The transverse-field Ising model on a 13-site fragment of the face-centred cubic lattice, at Γ = 1.5

With Pauli matrices on 13 sites, H = C − Γ Σ Xᵢ and C = Σ J ZᵢZⱼ over 18 bonds:
J = −1 on 1–3, 1–4, 2–5, 2–6, 3–7, 4–8, 5–7, 6–8, 7–9, 7–11, 7–12, 8–10, 8–11, 8–13, 9–11, 10–11, 11–12, 11–13
Bound the lowest energy E₀.

Bounds are rounded outwards (lower ones down, upper ones up), and the values g(b) are rounded down before they are summed. Errors come from the printed bounds.

C is least, −18, in 2 configurations, such as all up. So −18 − 13×1.5 = −37.5 ≤ E₀ ≤ −19.5, the energy with every X = 1. Give each site half of its bonds' energy, of size at most ½Σ|J|. Xᵢ anticommutes with that, so E₀ ≥ −10×√(1.5² + 1²) − 2×√(1.5² + 2.5²) − √(1.5² + 3²) ≥ −27.213.

No off-diagonal element is positive, so E₀ ≥ min Hψ/ψ over configurations, for any ψ > 0 (Barta). Take ψ = r^(C/2) with r = 0.742. If flipping site i raises C by 2bᵢ, then Hψ/ψ = Σ g(bᵢ) with g(b) = −b/2 − 1.5×0.742ᵇ, which is at least −3.251 at b = 6, −2.838 at 5, −2.455 at 4, −2.113 at 3, −1.826 at 2, −1.613 at 1, −1.5 at 0, −1.522 at −1, −1.725 at −2, −2.172 at −3, −2.949 at −4, −4.17 at −5, −5.989 at −6. The worst configuration at each value of C:
C | configurations | down spins of the worst | Hψ/ψ
−18 | 2 | {} | g(6) + 2g(5) + 10g(2) ≥ −27.187
−14 | 32 | {1} | g(6) + 2g(5) + 7g(2) + 2g(0) + g(−2) ≥ −26.434
−10 | 184 | {1,2} | g(6) + 2g(5) + 4g(2) + 4g(0) + 2g(−2) ≥ −25.681
−8 | 256 | {7} | g(5) + g(4) + 6g(2) + 4g(0) + g(−5) ≥ −26.419
−6 | 512 | {11} | 2g(3) + 6g(2) + 4g(0) + g(−6) ≥ −27.171
−4 | 1024 | {1,7} | g(5) + g(4) + 4g(2) + 4g(0) + 2g(−2) + g(−5) ≥ −26.217
−2 | 1036 | {1,11} | 2g(3) + 3g(2) + 6g(0) + g(−2) + g(−6) ≥ −26.418
0 | 1536 | {1,2,7} | g(5) + g(4) + 2g(2) + 4g(0) + 4g(−2) + g(−5) ≥ −26.015
2 | 1696 | {3,4,11} | 3g(2) + 2g(1) + 4g(0) + 3g(−2) + g(−6) ≥ −25.868
4 | 1024 | {1,2,8,9} | g(3) + 2g(2) + 4g(0) + 5g(−2) + g(−5) ≥ −24.56
6 | 568 | {1,7,8} | 2g(2) + 6g(0) + 3g(−2) + 2g(−5) ≥ −26.167
8 | 256 | {3,5,8,9,12} | 7g(0) + 4g(−2) + g(−3) + g(−5) ≥ −23.742
10 | 64 | {1,2,7,8} | g(2) + 4g(0) + 6g(−2) + 2g(−5) ≥ −26.516
14 | 2 | {1,2,7,8,11} | 11g(−2) + 2g(−3) ≥ −23.319
So Barta's bound is E₀ ≥ −27.187.

The eigenvector certifies −24.25762 ≤ E₀ ≤ −24.25761. It has mean X ≈ 0.64, and weight ≈ 0.20 on the 2 minima of C. Optimized Barta and Rayleigh bounds, with sizes counted after symmetry, and errors from that upper end relative to the 4.75761 that it gains below −19.5:
  log ψ ∝ C (1 parameter): −27.179 (61%) and −23.691 (12%)
  a weight per bond (5 parameters): −26.707 (51%) and −23.767 (10%)
  + ZᵢZⱼ at distance 2 (14 parameters, 0.1 s): −25.123 (18%) and −24.135 (2.6%)
  + all ZᵢZⱼ (21 parameters, 0.1 s): −24.843 (12%) and −24.173 (1.8%)
  + any function of each bᵢ (28 parameters, 0.5 s): −24.520 (5.5%) and −24.230 (0.58%)
Minimizing ⟨H⟩ subject only to ⟨O†O⟩ ≥ 0 needs no enumeration. It gives −24.740 (10%; 68 moments) with O spanned by 1 and single Paulis, −24.740 (10%; 127 moments) with bond ZZ too and −24.319 (1.3%; 685 moments, 0.9 s) with all bond strings.

The two simple lower bounds at other fields, each retuned:
Γ | anticommutation ≥ | r | Barta ≥ | E₀ ≤
0.25 | −18.35 | 0.531 | −18.74 | −18.17
1 | −22.69 | 0.686 | −23.12 | −20.78
3 | −43.68 | 0.846 | −43.18 | −40.76
10 | −131.56 | 0.9505 | −131.24 | −130.46